Entropy of multiple bonds with restricted valence on the square lattice

Each edge of the infinite square lattice has a bond order from 0 to 3, and the four orders at a vertex must sum to 3, 4, 5 or 6. All such assignments have weight 1. Bound κ = lim Z^(1/N), where Z sums these weights on a rectangle of N vertices, with the outgoing edges free. The entropy per vertex is ln κ.

Bounds are rounded outwards (lower ones down, upper ones up), and the gaps between them come from the printed numbers.

Let λₙ and μₙ be the growth factors of Z per row on an open strip and on a cylinder, with rows of n vertices. Building Z column by column instead uses a matrix S that is symmetric, because the weights are mirror symmetric. Rayleigh's principle for S, with half of a strip as trial vector, gives κ^(n−m) ≥ λₙ/λₘ for even m < n, and tr Sⁿ gives κⁿ ≤ μₙ for even n (Calkin–Wilf).

Each growth factor is the top eigenvalue of a transfer matrix T, in which a row stands for the n edges that lead to the next. Rows equivalent under spatial symmetry form one class. Entry (i, j) sums the weights of all rows of class j that can follow one of class i. Rows that are forbidden, or that nothing can follow, are left out.

With no vertices a row is one free edge, so λ₀ = 4.
Strip of 1, on 0, 1, 2, 3: T = [10 12 12 10; 12 12 10 6; 12 10 6 3; 10 6 3 1] maps (27, 26, 21, 14) to (974, 930, 752, 503), so 930/26 ≤ λ₁ ≤ 974/27. Numerically, λ₁ ≈ 35.903.
Strip of 2, on 00, 01, 02, 03, 11, 12, 13, 22, 23, 33: T = [30 64 56 40 38 72 56 38 64 30; 32 66 56 38 36 66 48 32 50 20; 28 56 48 36 28 48 37 20 30 11; 20 38 36 31 16 27 22 10 14 4; 38 72 56 32 38 64 40 30 40 14; 36 66 48 27 32 50 30 20 25 8; 28 48 37 22 20 30 17 11 12 3; 38 64 40 20 30 40 22 14 16 5; 32 50 30 14 20 25 12 8 8 2; 30 40 22 8 14 16 6 5 4 1] maps (42, 39, 31, 20, 39, 32, 22, 28, 20, 15) to (14104, 13182, 10335, 6650, 13040, 10802, 7342, 9453, 6762, 5087), so 6650/20 ≤ λ₂ ≤ 5087/15. Numerically, λ₂ ≈ 336.02.
Cylinder of 2, joined both ways round, on 00, 01, 02, 03, 11, 12, 13, 22, 23, 33: T = [10 18 14 8 12 20 14 12 18 10; 9 19 14 7 10 19 12 9 15 6; 7 14 12 9 7 12 10 5 8 3; 4 7 9 10 3 5 6 2 3 1; 12 20 14 6 12 18 10 10 12 6; 10 19 12 5 9 15 8 6 9 3; 7 12 10 6 5 8 6 3 4 1; 12 18 10 4 10 12 6 6 6 3; 9 15 8 3 6 9 4 3 4 1; 10 12 6 2 6 6 2 3 2 1] maps (37, 33, 24, 13, 34, 28, 18, 26, 19, 16) to (3438, 3090, 2210, 1200, 3194, 2595, 1645, 2432, 1757, 1476), so 1645/18 ≤ μ₂ ≤ 3194/34. Numerically, μ₂ ≈ 92.938.

Each eigenvalue lies between a Rayleigh quotient and the largest ratio (Tv)ᵢ/vᵢ of a positive vector (Collatz–Wielandt), and what follows uses those enclosures unrounded, or the exact values. The table takes the best m, and gives the least gap so far in ln κ over the entropy, Δ ≈ 2.23 per vertex. The time at n = 5 includes finding μ₅.
n | m | κ ≥ | κ ≤ | gap/Δ | time
1 | 0 | 8.9756 | – | – | <0.01 s
2 | 0 | 9.1653 | 9.6405 | 2.3% | <0.01 s
3 | 2 | 9.3268 | – | 1.5% | <0.01 s
4 | 2 | 9.3304 | 9.3478 | 0.084% | 0.01 s
5 | 4 | 9.3332 | – | 0.070% | 0.05 s
6 | 4 | 9.3333 | 9.3346 | 0.0062% | 0.2 s
7 | 6 | 9.3333 | – | 0.0062% | 0.2 s
8 | 6 | 9.33337 | 9.33349 | 0.00058% | 4 s
9 | 8 | 9.33338 | – | 0.00053% | 4 s

Parity matters here: λ₂/λ₁ = 9.359 exceeds κ and μ₃^(1/3) = 9.274 is below κ.

Altogether 9.33338 ≤ κ ≤ 9.33349, so 2.233597 ≤ ln κ ≤ 2.233610. With activities exp(∓0.01/2) for state 3, μ₈ gives κ ≤ 9.32249 and κ ≤ 9.34455. By convexity, with κ ≥ 9.33338, its share ρ of the edges obeys 0.1167 ≤ ρ ≤ 0.1197.